The third electron miniband of a GaAs/AlGaAs superlattice with nine layers in 31.5 nm

At zero in-plane momentum, an electron's envelope u(z) has H = −(d/dz) p (d/dz) + V, with p = (38.1/m) meV nm² for a relative mass m. These model layers repeat without end:

layer | material | d (nm) | V (meV) | m
1 | Al0.4Ga0.6As | 1.2 | 330 | 0.1
2 | GaAs | 6 | 0 | 0.067
3 | Al0.1Ga0.9As | 3 | 85 | 0.075
4 | Al0.3Ga0.7As | 1 | 250 | 0.092
5 | GaAs | 7 | 0 | 0.067
6 | Al0.1Ga0.9As | 2.5 | 85 | 0.075
7 | Al0.4Ga0.6As | 0.8 | 330 | 0.1
8 | GaAs | 7 | 0 | 0.067
9 | Al0.1Ga0.9As | 3 | 85 | 0.075

Enclose miniband 3 for all Bloch vectors, in meV.

All bounds are rounded outwards (lower ones down, upper ones up). Widths, gaps and percentages come from the printed bounds.

A free (Neumann) cut lets u jump, so it can only lower the levels. A hard (Dirichlet) one forces u = 0, and can only raise them. Neither leaves any dependence on the Bloch vector. Cutting all nine interfaces leaves boxes with levels V + p(jπ/d)², from j = 0 if free and j = 1 if hard. Here p ≈ 381.00, 568.66, 508.00, 414.13, 568.66, 508.00, 381.00, 568.66, 508.00 and pπ²/d² ≈ 2611.3, 155.90, 557.08, 4087.3, 114.54, 802.20, 5875.5, 114.54, 557.08. Rounded outwards, the free levels start 0, 0, 0, 85 and the hard ones 115, 115, 156, 459.

Cutting through the middles of layers 1, 4 and 7 leaves three wells.

between layers | lowest free levels ≥ | lowest hard levels ≤
1 and 4 | 39.3, 143.1 | 64.1, 238.6
4 and 7 | 28.8, 124.2 | 56.2, 218.1
7 and 1 | 30.4, 127.4 | 54.6, 204.6

Sorted, these put miniband 3 in [39.3, 64.1] and miniband 4 above 124.2, which proves a gap between them.

Each level is certified by a count. A layer's solution with end values u and w gives ⟨H − E⟩ = a(u² + w²) − 2buw, where q = √(|E − V|/p), a = pq cot qd and b = pq/sin qd (hyperbolic if E < V). Adding these forms gives an exact Schur complement, a cyclic matrix in which neighbouring interfaces couple by −b (the last by +b if u is antiperiodic). So the levels below E number Σ ⌊qd/π⌋, over layers with E > V, plus that matrix's negative pivots (Wittrick–Williams).

By Floquet theory the bottom of miniband 3 is the third periodic level. At E = 52.6, with p and q unrounded in the later columns:

layer | E − V | q | qd | a | b
1 | −277.4 | 0.8533 | 1.024 | 421.41 | 268.13
2 | 52.6 | 0.3041 | 1.825 | −44.90 | 178.68
3 | −32.4 | 0.2525 | 0.758 | 200.56 | 154.16
4 | −197.4 | 0.6904 | 0.690 | 477.93 | 382.97
5 | 52.6 | 0.3041 | 2.129 | −107.99 | 203.89
6 | −32.4 | 0.2525 | 0.631 | 229.51 | 190.30
7 | −277.4 | 0.8533 | 0.683 | 548.02 | 441.18
8 | 52.6 | 0.3041 | 2.129 | −107.99 | 203.89
9 | −32.4 | 0.2525 | 0.758 | 200.56 | 154.16

From the interface before layer 1, the diagonal is 621.97, 376.51, 155.66, 678.49, 369.94, 121.52, 777.53, 440.03, 92.57 and the corner entry −154.16. These rounded entries have pivots 622, 261, 33.3, −35.2, 4535, 112, 455, 12.4, −180, of the same signs as the exact ones, so the count is 0 + 2 = 2 and the bottom is above 52.6.

The top of miniband 3 is the third antiperiodic level. At E = 56.5:

layer | E − V | q | qd | a | b
1 | −273.5 | 0.8473 | 1.017 | 420.03 | 268.75
2 | 56.5 | 0.3152 | 1.891 | −59.49 | 188.86
3 | −28.5 | 0.2369 | 0.711 | 196.92 | 155.88
4 | −193.5 | 0.6836 | 0.684 | 476.71 | 383.56
5 | 56.5 | 0.3152 | 2.206 | −132.25 | 222.76
6 | −28.5 | 0.2369 | 0.592 | 226.41 | 191.79
7 | −273.5 | 0.8473 | 0.678 | 547.04 | 441.65
8 | 56.5 | 0.3152 | 2.206 | −132.25 | 222.76
9 | −28.5 | 0.2369 | 0.711 | 196.92 | 155.88

From the interface before layer 1, the diagonal is 616.95, 360.54, 137.43, 673.63, 344.46, 94.16, 773.45, 414.79, 64.67 and the corner entry 155.88. These rounded entries have pivots 617, 243, −9.1, 3353, 301, −70.9, 1292, 264, −5.5, of the same signs as the exact ones, so the count is 0 + 3 = 3 and the top is below 56.5.

Bisecting on the same count gives the levels for each choice of cut:

cut at | bottom ≥ | top ≤ | excess over the last row's width | time
every interface | 0 | 156 | 4060% | –
every barrier | 39.3 | 64.1 | 561% | 0.5 s
middle of layer 1 only | 48.3 | 62.4 | 276% | 0.1 s on average
middle of layer 2 only | 49.9 | 125.4 | 1913% | –
middle of layer 3 only | 46.5 | 66.8 | 441% | –
middle of layer 4 only | 49.47 | 56.89 | 98% | –
middle of layer 5 only | 46.6 | 123.6 | 1953% | –
middle of layer 6 only | 52.09 | 59.45 | 96% | –
middle of layer 7 only | 52.67 | 57.49 | 29% | –
middle of layer 8 only | 50.1 | 125.6 | 1913% | –
middle of layer 9 only | 52.06 | 57.54 | 46% | –
no cut | 52.69 | 56.44 | – | 87 ms

The free cut in layer 1 loses about 4.4 at the bottom. Adding γu² just after it and subtracting γu² just before it changes nothing in the uncut crystal, but makes the bound 51.09 at γ = 130, 52.69 at γ = 260 and 48.12 at γ = 520 meV nm. These γ are chosen from the uncut crystal's edge state, as about half, once and twice its p(du/dz)/u ≈ 262 there.

With no cut, the bottom is also at most 52.70 and the top at least 56.43, so the width lies in [3.73, 3.75]. Miniband 2 ends in [46.41, 46.42], so the gap below lies in [6.27, 6.29]. Miniband 4 starts in [130.08, 130.09], so the gap above lies in [73.64, 73.66].